Envelope bounds from Coulomb and oscillator tangents

(a) A particle in four dimensions has H = −∇² + V with V = √r − 1/(2r) (ħ²/2m = 1). E(n, ℓ) is the level with n radial nodes and angular momentum ℓ. Enclose E(1, 0), E(1, 5) and E(2, 1).
(b) As in (a), with V = 2√r − 1/(2r).
(c) As in (a), with V = 4√r − 1/(2r).

Bounds are rounded outwards (lower ones down, upper ones up). Percentage gaps come from the rounded numbers as printed.

(a) Here V′ = 1/(2√r) + 1/(2r²), and
  (r²V′)′ = 3√r/4 ≥ 0
  (V′/r)′ = −3/(4r^(5/2)) − 3/(2r⁴) ≤ 0
So V is convex in −1/r and concave in r². It lies above each tangent A − Z/r, with levels A − Z²/(2n + 2ℓ + 3)², and below each tangent B + ω²r², with levels B + ω(4n + 2ℓ + 4).

E(1, 0). The best Coulomb contact solves r³V′ = 25/2, near r = 3.42. At r = 49/16, Z = r²V′ = 407/128 and A = V + rV′ = 21/8, so E ≥ 21/8 − (407/640)² > 2.22. For the oscillator r³V′ = 32 near 5.11. At r = 49/9, ω² = V′/(2r) = 4995/235298 and B = V − rV′/2 = 79/49, so E ≤ 79/49 + 8√(4995/235298) < 2.78.

E(1, 5). The best Coulomb contact solves r³V′ = 225/2, near r = 8.59. At r = 9, Z = r²V′ = 14 and A = V + rV′ = 9/2, so E ≥ 9/2 − (14/15)² = 1633/450 > 3.62. For the oscillator r³V′ = 162 near 9.97. At r = 169/16, ω² = V′/(2r) = 36176/4826809 and B = V − rV′/2 = 6399/2704, so E ≤ 6399/2704 + 18√(36176/4826809) < 3.93.

E(2, 1). The best Coulomb contact solves r³V′ = 81/2, near r = 5.63. At r = 49/9, Z = r²V′ = 185/27 and A = V + rV′ = 7/2, so E ≥ 7/2 − (185/243)² > 2.92. For the oscillator r³V′ = 98 near 8.12. At r = 9, ω² = V′/(2r) = 7/729 and B = V − rV′/2 = 13/6, so E ≤ 13/6 + 14√(7/729) = 13/6 + 14√7/27 < 3.54.

The bounds, and their gap as a share of the state's kinetic energy, are
level | lower | upper | numerical (uncertified) | kinetic energy (uncertified) | gap
E(1, 0) | 2.22 | 2.78 | 2.559 | 0.604 | 93%
E(1, 5) | 3.62 | 3.93 | 3.806 | 0.796 | 39%
E(2, 1) | 2.92 | 3.54 | 3.305 | 0.717 | 86%

(b) Here V′ = 1/√r + 1/(2r²), and
  (r²V′)′ = 3√r/2 ≥ 0
  (V′/r)′ = −3/(2r^(5/2)) − 3/(2r⁴) ≤ 0
So V is convex in −1/r and concave in r².

E(1, 0). The best Coulomb contact solves r³V′ = 25/2, near r = 2.63. At r = 25/9, Z = r²V′ = 277/54 and A = V + rV′ = 5, so E ≥ 5 − (277/270)² > 3.94. For the oscillator r³V′ = 32 near 3.90. At r = 4, ω² = V′/(2r) = 17/256 and B = V − rV′/2 = 45/16, so E ≤ 45/16 + 8√(17/256) = 45/16 + √17/2 < 4.88.

E(1, 5). The best Coulomb contact solves r³V′ = 225/2, near r = 6.54. At r = 25/4, Z = r²V′ = 129/8 and A = V + rV′ = 15/2, so E ≥ 15/2 − (43/40)² = 10151/1600 > 6.34. For the oscillator r³V′ = 162 near 7.58. At r = 64/9, ω² = V′/(2r) = 28377/1048576 and B = V − rV′/2 = 997/256, so E ≤ 997/256 + 18√(28377/1048576) < 6.86.

E(2, 1). The best Coulomb contact solves r³V′ = 81/2, near r = 4.30. At r = 4, Z = r²V′ = 17/2 and A = V + rV′ = 6, so E ≥ 6 − (17/18)² = 1655/324 > 5.10. For the oscillator r³V′ = 98 near 6.18. At r = 25/4, ω² = V′/(2r) = 516/15625 and B = V − rV′/2 = 363/100, so E ≤ 363/100 + 14√(516/15625) < 6.18.

The bounds, and their gap as a share of the state's kinetic energy, are
level | lower | upper | numerical (uncertified) | kinetic energy (uncertified) | gap
E(1, 0) | 3.94 | 4.88 | 4.520 | 1.02 | 92%
E(1, 5) | 6.34 | 6.86 | 6.651 | 1.38 | 38%
E(2, 1) | 5.10 | 6.18 | 5.794 | 1.23 | 88%

(c) Here V′ = 2/√r + 1/(2r²), and
  (r²V′)′ = 3√r ≥ 0
  (V′/r)′ = −3/r^(5/2) − 3/(2r⁴) ≤ 0
So V is convex in −1/r and concave in r².

E(1, 0). The best Coulomb contact solves r³V′ = 25/2, near r = 2.01. At r = 49/25, Z = r²V′ = 1497/250 and A = V + rV′ = 42/5, so E ≥ 42/5 − (1497/1250)² > 6.96. For the oscillator r³V′ = 32 near 2.97. At r = 25/9, ω² = V′/(2r) = 14229/62500 and B = V − rV′/2 = 473/100, so E ≤ 473/100 + 8√(14229/62500) < 8.55.

E(1, 5). The best Coulomb contact solves r³V′ = 225/2, near r = 4.97. At r = 81/16, Z = r²V′ = 745/32 and A = V + rV′ = 27/2, so E ≥ 27/2 − (149/96)² = 102215/9216 > 11.09. For the oscillator r³V′ = 162 near 5.76. At r = 25/4, ω² = V′/(2r) = 1016/15625 and B = V − rV′/2 = 369/50, so E ≤ 369/50 + 18√(1016/15625) < 11.97.

E(2, 1). The best Coulomb contact solves r³V′ = 81/2, near r = 3.28. At r = 49/16, Z = r²V′ = 359/32 and A = V + rV′ = 21/2, so E ≥ 21/2 − (359/288)² > 8.94. For the oscillator r³V′ = 98 near 4.70. At r = 81/16, ω² = V′/(2r) = 47680/531441 and B = V − rV′/2 = 713/108, so E ≤ 713/108 + 14√(47680/531441) < 10.80.

The bounds, and their gap as a share of the state's kinetic energy, are
level | lower | upper | numerical (uncertified) | kinetic energy (uncertified) | gap
E(1, 0) | 6.96 | 8.55 | 7.953 | 1.75 | 91%
E(1, 5) | 11.09 | 11.97 | 11.612 | 2.38 | 37%
E(2, 1) | 8.94 | 10.80 | 10.138 | 2.12 | 88%